H in a slab of width 13 and in a magnetic field of 0.15, m = −1: a lower bound from the local energy, built term by term

An electron moves at distance r from a nucleus of charge 1 fixed at the origin. A magnetic field of strength 0.15 is parallel to z. In the symmetric gauge, and with spin left out, it adds 0.15²/8 times the squared distance from the axis, and 0.15/2 times the angular momentum about it. A hard wall confines it to −3 ≤ z ≤ 10. E is the lowest level with angular momentum −1 about the z axis. In atomic units
  H = −∇²/2 + V, with V = −1/r + 9(r² − z²)/3200 − 3/40.
A large variational calculation gives E ≈ −0.128392 (computed). The task is to prove a lower bound without a basis set.

The configurations are |z| ≤ r with −3 ≤ z ≤ 10. The lowest state is unique and has no nodes beyond those that its symmetry forces, so it is χ times a function of r and z, where χ = x − iy. As ∇²χ = 0, ∇²(χf) = χΔf, where Δf = ∇²f + 2∇χ·∇f/χ. Then
  |∇r|² = 1, |∇z|² = 1, ∇r·∇z = z/r, Δr = 4/r, Δz = 0.

The local energy of φ = χ exp(−S) is
  W = Hφ/φ = V + ΔS/2 − |∇S|²/2.
For any state ψ of this form, integration by parts gives ⟨ψ|H − W|ψ⟩ = ∫|∇ψ − ψ∇φ/φ|²/2 ≥ 0, so E ≥ inf W (Barta's inequality). Here S must be finite inside the region. It may have cusps, but no kink across a surface, which would add a delta function to W. W is concave in the coefficients of S, so optimizing them is a convex problem with one constraint for each configuration, and only a few constraints are active. Adding a multiple of f to S changes W at the rate Δf/2 − ∇S·∇f. It can raise the best bound by at most its coefficient times the sum of these rates, weighted by the active constraints' Lagrange multipliers. Limits are for ε → 0⁺. Where W diverges, the constraint is that its leading coefficient is not negative, and the rates are those of that coefficient. The rates use the printed coefficients. Multipliers and optimized values are only computed. The multipliers add up to 1, apart from those where W diverges, and negligible ones are left out. “Proved” means that W ≥ the bound, with its denominators cleared, was verified rigorously for all configurations by Bernstein subdivision. Proved bounds are rounded down, and the gaps and their percentages come from the bounds and E as printed.

Start with S = αr + βz + γ ln(3 + z) + δ ln(10 − z), for which
  W = (2α − 1)/r + 9(r² − z²)/3200 − α²/2 − 3/40 − δ/(2(10 − z)²) − γ/(2(3 + z)²) − (β − δ/(10 − z) + γ/(3 + z))²/2 − αz(β − δ/(10 − z) + γ/(3 + z))/r.
With δ = 0, γ = −0.03, β = −0.03 and α = 0.55, E ≥ −0.199 is proved, which leaves a gap of 0.071 to the computed E.
At the optimum, the active constraints are:
  (1) r = 8.93, z = 8.93 (along +z): multiplier 0.54
  (2) r = 2.1, z = −2.1 (along −z): multiplier 0.46
Constraint (1) lies on r = z, where
  W = (2α − 1)/z − 3/40 − δ/(2(10 − z)²) − γ/(2(3 + z)²) − (α + β − δ/(10 − z) + γ/(3 + z))²/2.

Each new term comes from a scan of simple ones, with constants sized from the variational wave function. Every candidate in turn is added, with all the coefficients roughly optimized, and one is picked by how much of the gap it closes, with a penalty for a long Δf. The other candidates shown are sampled afterwards, favouring those that gain, but leaving out any that beat it or nearly tie. Pairs of the candidates shown are tried too, though some may be skipped. A pair is kept only if it looks clearly better than those tried that include the term picked and have no tiny coefficient. The search also tries dropping a term that it added earlier, or changing any constant in it. These tries are reported only when they are adopted.

Round 1. About 60 candidates are tried for a term ηf, including these:
  f = z/(5 + r), Δf = 2z/(5 + r)³ − 6z/(r(5 + r)²).
  f = z³/(5 + r)², Δf = 6z/(5 + r)² − 20z³/(r(5 + r)³) + 6z³/(5 + r)⁴.
  f = r² − z², Δf = 8.
  f = (r² − z²)/(10 + r)², Δf = 2(400r + 80z² − r³ + 5rz²)/(r(10 + r)⁴).
  f = z³/(10 + r)², Δf = 6z/(10 + r)² − 20z³/(r(10 + r)³) + 6z³/(10 + r)⁴.
  f = z(r² − z²)/(10 + r)², Δf = 8z/(10 + r)² − 20rz/(10 + r)³ + 20z³/(r(10 + r)³) + 6r²z/(10 + r)⁴ − 6z³/(10 + r)⁴.
  f = 1/(1 + r − z), Δf = −4/(r(1 + r − z)³).
With all the coefficients optimized again:
  f | rates at (1), (2) | weighted sum | best η | bound
  z/(5 + r) | −0.025, 0.11 | 0.037 | 0.91 | −0.178
  z³/(5 + r)² | −0.47, 0.12 | −0.20 | −0.13 | −0.175
  r² − z² | 4, 4 | 4 | 0.018 | −0.150
  (r² − z²)/(10 + r)² | 0.011, 0.027 | 0.018 | 4.3 | −0.161
  z³/(10 + r)² | −0.26, 0.030 | −0.13 | −0.31 | −0.174
  z(r² − z²)/(10 + r)² | 0.10, −0.057 | 0.028 | 0.45 | −0.186
  1/(1 + r − z) | −0.22, 0.039 | −0.10 | −0.40 | −0.181
Keep r² − z², so that S = αr + βz + γ ln(3 + z) + δ ln(10 − z) + η(r² − z²).
With η = 0.017, δ = −0.01, γ = −0.3, β = 0.05 and α = 0.501, E ≥ −0.151 is proved, which leaves a gap of 0.023.
At the optimum, the active constraints are:
  (1) r = 4.54, z = 1.62 (at 69° to +z): multiplier 0.77
  (2) r = 1.5, z = −1.5 (along −z): multiplier 0.21
  (3) r = 8, z = 8 (along +z): multiplier 0.02
  (4) r = ε, z = −ε (at the origin, along −z): εW → 2α − 1, multiplier 0.0069
Constraint (2) lies on r = −z, where
  W = (1 − 2α)/z + 4η − 3/40 − δ/(2(10 − z)²) − γ/(2(3 + z)²) − (α − β + δ/(10 − z) − γ/(3 + z))²/2.

Round 2. About 60 candidates are tried for a term ζf, including these:
  f = ln(2 + r + z), Δf = 4/(r(2 + r + z)) − 2/(2 + r + z)² − 2z/(r(2 + r + z)²).
  f = z³/(5 + r)².
  f = z/(10 + r), Δf = 2z/(10 + r)³ − 6z/(r(10 + r)²).
  f = z³/(1 + r)², Δf = 6z/(1 + r)² − 20z³/(r(1 + r)³) + 6z³/(1 + r)⁴.
With all the coefficients optimized again:
  f | rates at (1), (2), (3), (4) | weighted sum | best ζ | bound
  ln(2 + r + z) | −0.064, 0.67, −0.051, 1 | 0.097 | 0.27 | −0.1382
  z³/(5 + r)² | 0.036, 0.058, −0.45, 0 | 0.031 | no gain (meaning under about 1% of what is left to gain)
  z/(10 + r) | −0.011, 0.071, −0.024, 0 | 0.0060 | 1.9 | −0.1427
  z³/(1 + r)² | 0.11, 0.88, −0.86, 0 | 0.25 | 0.014 | −0.1480
Keep ln(2 + r + z), so that S = αr + βz + γ ln(3 + z) + δ ln(10 − z) + η(r² − z²) + ζ ln(2 + r + z).
With ζ = 0.3, η = 0.024, δ = −0.4, γ = −0.74, β = 0.042 and α = 0.403, E ≥ −0.1386 is proved, which leaves a gap of 0.010.
At the optimum, the active constraints are:
  (1) r = 3.9, z = 0.83 (at 78° to +z): multiplier 0.84
  (2) r = 0.9, z = 0.9 (along +z): multiplier 0.07
  (3) r = 2.2, z = −2.2 (along −z): multiplier 0.06
  (4) r = 8.5, z = 8.5 (along +z): multiplier 0.03

Round 3. About 55 candidates are tried for a term κf, including these:
  f = z⁴, Δf = 12z².
  f = ln(10 + z²), Δf = 2/(10 + z²) − 4z²/(10 + z²)².
  f = z(r² − z²)/(1 + r), Δf = 2z(4r + 3r² + 5z² + 4rz²)/(r(1 + r)³).
  f = r², Δf = 10.
One more from the sample is left out, because its weighted sum of rates is unreliable.
With all the coefficients optimized again:
  f | rates at (1), (2), (3), (4) | weighted sum | best κ | bound
  z⁴ | 4.1, 3.5, −24, −1200 | −34 | −0.000091 | −0.1362
  ln(10 + z²) | 0.076, 0.0025, −0.35, −0.15 | 0.039 | 0.047 | −0.1367
  z(r² − z²)/(1 + r) | −0.45, 1.9, −2.8, 3.6 | −0.31 | −0.0038 | −0.1373
  r² | 0.22, 4.2, −0.51, −6.5 | 0.25 | 0.0056 | −0.1370
Keep z⁴, so that S = αr + βz + γ ln(3 + z) + δ ln(10 − z) + η(r² − z²) + ζ ln(2 + r + z) + κz⁴.
With κ = −0.00009, ζ = 0.3, η = 0.023, δ = −1, γ = −0.705, β = −0.0277 and α = 0.407, E ≥ −0.1365 is proved, which leaves a gap of 0.0081.
At the optimum, the active constraints are:
  (1) r = 3.91, z = 0.96 (at 76° to +z): multiplier 0.859
  (2) r = 2.18, z = −2.18 (along −z): multiplier 0.07
  (3) r = 1, z = 1 (along +z): multiplier 0.07
  (4) r = 9, z = 9 (along +z): multiplier 0.001
  (5) r = 10, z = 10 − ε (at the wall, along +z): ε²W → −δ²/2 − δ/2, multiplier 0.0057

Round 4. About 55 candidates are tried for a term νf, including these:
  f = ln(50 + r² − z²), Δf = 8/(50 + r² − z²) − 4r²/(50 + r² − z²)² + 4z²/(50 + r² − z²)².
  f = ln(5 + z²), Δf = 2/(5 + z²) − 4z²/(5 + z²)².
  f = z(r² − z²)/(5 + r), Δf = 8z/(5 + r) − 10rz/(5 + r)² + 10z³/(r(5 + r)²) + 2r²z/(5 + r)³ − 2z³/(5 + r)³.
  f = ln(10 + z²).
  f = z³/(5 + r)².
With all the coefficients optimized again:
  f | rates at (1), (2), (3), (4), (5) | weighted sum | best ν | bound
  ln(50 + r² − z²) | −0.017, 0.08, 0.08, 0.08, 0 | −0.0033 | −0.33 | −0.1352
  ln(5 + z²) | 0.097, −0.54, −0.043, −0.24, 0 | 0.042 | 0.0066 | −0.1360
  z(r² − z²)/(5 + r) | −0.26, −1.2, 0.67, 2.6, 0 | −0.26 | −0.0040 | −0.1353
  ln(10 + z²) | 0.066, −0.33, −0.0099, −0.22, 0 | 0.033 | 0.017 | −0.1358
  z³/(5 + r)² | 0.033, 0.26, 0.0050, −0.87, 0 | 0.046 | 0.079 | −0.1351
Keep z³/(5 + r)², so that S = αr + βz + γ ln(3 + z) + δ ln(10 − z) + η(r² − z²) + ζ ln(2 + r + z) + κz⁴ + νz³/(5 + r)².
With ν = 0.08, κ = −0.0001, ζ = 0.3, η = 0.024, δ = −0.5, γ = −0.78, β = 0.042 and α = 0.404, E ≥ −0.1354 is proved, which leaves a gap of 0.0070.
At the optimum, the active constraints are:
  (1) r = 3.87, z = 0.03 (at 90° to +z): multiplier 0.62
  (2) r = 5.78, z = 4.01 (at 46° to +z): multiplier 0.22
  (3) r = 1.03, z = 1.03 (along +z): multiplier 0.1
  (4) r = 2.25, z = −2.25 (along −z): multiplier 0.05
  (5) r = 5, z = 5 (along +z): multiplier 0.01

Round 5. About 50 candidates are tried for a term τf, including these:
  f = ln(1 + r − z), Δf = 4/(r(1 + r − z)) − 2/(1 + r − z)² + 2z/(r(1 + r − z)²).
  f = (r² − z²)/(1 + r), Δf = 8/(1 + r) − 8r/(1 + r)² + 8z²/(r(1 + r)²) + 2r²/(1 + r)³ − 2z²/(1 + r)³.
  f = z/(1 + r)², Δf = 6z/(1 + r)⁴ − 12z/(r(1 + r)³).
  f = z/(5 + r²), Δf = 8r²z/(5 + r²)³ − 14z/(5 + r²)².
One more from the sample is left out, because its weighted sum of rates is unreliable.
With all the coefficients optimized again:
  f | rates at (1), (2), (3), (4), (5) | weighted sum | best τ | bound
  ln(1 + r − z) | −0.091, −0.0083, 1.9, −0.39, 0.4 | 0.12 | 0.013 | −0.1341
  (r² − z²)/(1 + r) | −0.32, −0.0078, 2.0, 1.2, 0.67 | 0.067 | 0.010 | −0.1348
  z/(1 + r)² | 0.0048, 0.00034, −0.53, 0.066, −0.0072 | −0.047 | −0.059 | −0.1336
  z/(5 + r²) | 0.0056, 0.00038, −0.23, 0.11, −0.0095 | −0.014 | −0.11 | −0.1341
Keep z/(1 + r)², so that S = αr + βz + γ ln(3 + z) + δ ln(10 − z) + η(r² − z²) + ζ ln(2 + r + z) + κz⁴ + νz³/(5 + r)² + τz/(1 + r)².
With τ = −0.06, ν = 0.08, κ = −0.0001, ζ = 0.37, η = 0.0266, δ = −0.8, γ = −0.828, β = 0.0147 and α = 0.373, E ≥ −0.1339 is proved, which leaves a gap of 0.0055.
At the optimum, the active constraints are:
  (1) r = 3.13, z = −0.1 (at 92° to +z): multiplier 0.44
  (2) r = 6.7, z = 3.8 (at 55° to +z): multiplier 0.27
  (3) r = 1.87, z = 0.41 (at 77° to +z): multiplier 0.22
  (4) r = 5.4, z = 5.4 (along +z): multiplier 0.04
  (5) r = 2.36, z = −2.36 (along −z): multiplier 0.03

Round 6. About 50 candidates are tried for a term ξf, including these:
  f = ln(10 + r − z), Δf = 4/(r(10 + r − z)) − 2/(10 + r − z)² + 2z/(r(10 + r − z)²).
  f = z(r² − z²)/(1 + r).
  f = z/(20 + r²), Δf = 8r²z/(20 + r²)³ − 14z/(20 + r²)².
  f = 1/(3 + r − z), Δf = −12/(r(3 + r − z)³).
  f = z³, Δf = 6z.
  f = 1/(10 + r − z), Δf = −40/(r(10 + r − z)³).
With all the coefficients optimized again:
  f | rates at (1), (2), (3), (4), (5) | weighted sum | best ξ | bound
  ln(10 + r − z) | −0.014, −0.0098, 0.043, 0.037, −0.16 | −0.0027 | −0.56 | −0.13266
  z(r² − z²)/(1 + r) | 0.36, −2.4, −0.052, 3.4, −2.8 | −0.45 | −0.0033 | −0.13290
  z/(20 + r²) | 0.0048, −0.000023, −0.0048, −0.0084, 0.057 | 0.0024 | 0.50 | −0.13283
  1/(3 + r − z) | 0.011, 0.0069, −0.011, −0.041, 0.047 | 0.0041 | 0.15 | −0.13313
  z³ | −0.30, −0.72, 1.2, −28, 19 | −0.61 | −0.00031 | −0.13344
  1/(10 + r − z) | 0.0015, 0.00096, −0.0033, −0.0037, 0.012 | 0.00041 | 3.2 | −0.13273
Keep ln(10 + r − z), so that S = αr + βz + γ ln(3 + z) + δ ln(10 − z) + η(r² − z²) + ζ ln(2 + r + z) + κz⁴ + νz³/(5 + r)² + τz/(1 + r)² + ξ ln(10 + r − z).
With ξ = −0.6, τ = −0.16, ν = 0.035, κ = −0.00012, ζ = 0.36, η = 0.0249, δ = −0.96, γ = −0.768, β = −0.0587 and α = 0.43, E ≥ −0.1329 is proved, which leaves a gap of 0.0045.

In all, S = 0.43r − 0.0587z − 0.768 ln(3 + z) − 0.96 ln(10 − z) + 0.0249(r² − z²) + 0.36 ln(2 + r + z) − 0.00012z⁴ + 0.035z³/(5 + r)² − 0.16z/(1 + r)² − 0.6 ln(10 + r − z)
gives E ≥ −0.1329. The gap is 6.4% of the first one. Optimized, all the terms give −0.1327, and leaving out one that was added earlier would give:
  without r² − z²: −0.164
  without ln(2 + r + z): −0.1462
  without z⁴: −0.1345
  without z³/(5 + r)²: −0.1336
  without z/(1 + r)²: −0.1348